Sums of squares for a spin-½ chain with XZ, YY and X terms

Each site n ∈ ℤ has a spin ½, with Pauli matrices Xₙ, Yₙ, Zₙ, and

H = Σₙ [−XₙZₙ₊₁ − YₙYₙ₊₁ − 0.5 Xₙ].

Bound the ground-state energy per site, e, by writing H as a constant plus squares.

Bounds are rounded outwards (lower ones down, upper ones up), but values after ≈ are rounded to the nearest. Gaps come from the printed numbers.

Term by term, e ≥ −2.5. Anticommuting terms do better: (−X₁Z₂ − Y₂Y₃ − 0.5X₂)² = 2.25, so e ≥ −1.5.

A square A†A has a nonnegative mean, and a Pauli string's lies in [−1, 1]. Write ≃ for equality once summed over translates.
A = 3 − X₂ − 2X₁Z₂ − 2Y₂Y₃ has A†A = 18 − 6X₂ − 12X₁Z₂ − 12Y₂Y₃ ≃ 18 − 6X₁ − 12X₁Z₂ − 12Y₁Y₂.
The summand of H is then ≃ (1/12) A†A − 3/2, so e ≥ −3/2 ≈ −1.5000. That does no better than the anticommuting sets.

Matrix-product states of bond dimension χ give e ≤ −1.365 (χ = 2), −1.3790 (χ = 4) and −1.3792 (χ = 8 to 32). The best product state found has −1.0833, which puts the correlation energy at about 0.2959. Gaps to −1.3792 below are fractions of that.

A semidefinite program finds the best squares built from all strings, of limited length, in a window of sites, with leftover terms of H bounded by their size:

most factors | most sites spanned | window | strings | e ≥ | gap | time
1 | 1 | 4 | 13 | −2.00001 | 210% | 0.02 s
1 | 1 | 12 | 37 | −2.00001 | 210% | 0.03 s
2 | 2 | 4 | 40 | −1.453 | 25% | 0.03 s
2 | 2 | 10 | 112 | −1.393 | 4.7% | 0.4 s
2 | 3 | 6 | 100 | −1.400 | 7.0% | 0.3 s
3 | 3 | 4 | 112 | −1.453 | 25% | 0.1 s
3 | 3 | 6 | 208 | −1.397 | 6.0% | 2 s
2 | 3 | 10 | 184 | −1.3865 | 2.5% | 2 s

So −1.3865 ≤ e ≤ −1.3792. The lower bound comes from the row (2, 3, 10), by a separate certificate that is not printed. The row (2, 2, 10) falls from −1.393 to −1.419 when the squares may not use Zₙ anywhere, −1.414 without Yₙ, −1.408 without Xₙ, −1.406 without YₙZₙ₊₁, −1.404 without XₙYₙ₊₁, −1.396 without ZₙYₙ₊₁, −1.396 without YₙXₙ₊₁ and −1.395 without the identity. Other strings, which it uses no more than these, were not tested.

uncertified mean | best row's optimum | trial state
XₙZₙ₊₁ | 0.537 | 0.550
YₙYₙ₊₁ | 0.631 | 0.594
Xₙ | 0.436 | 0.469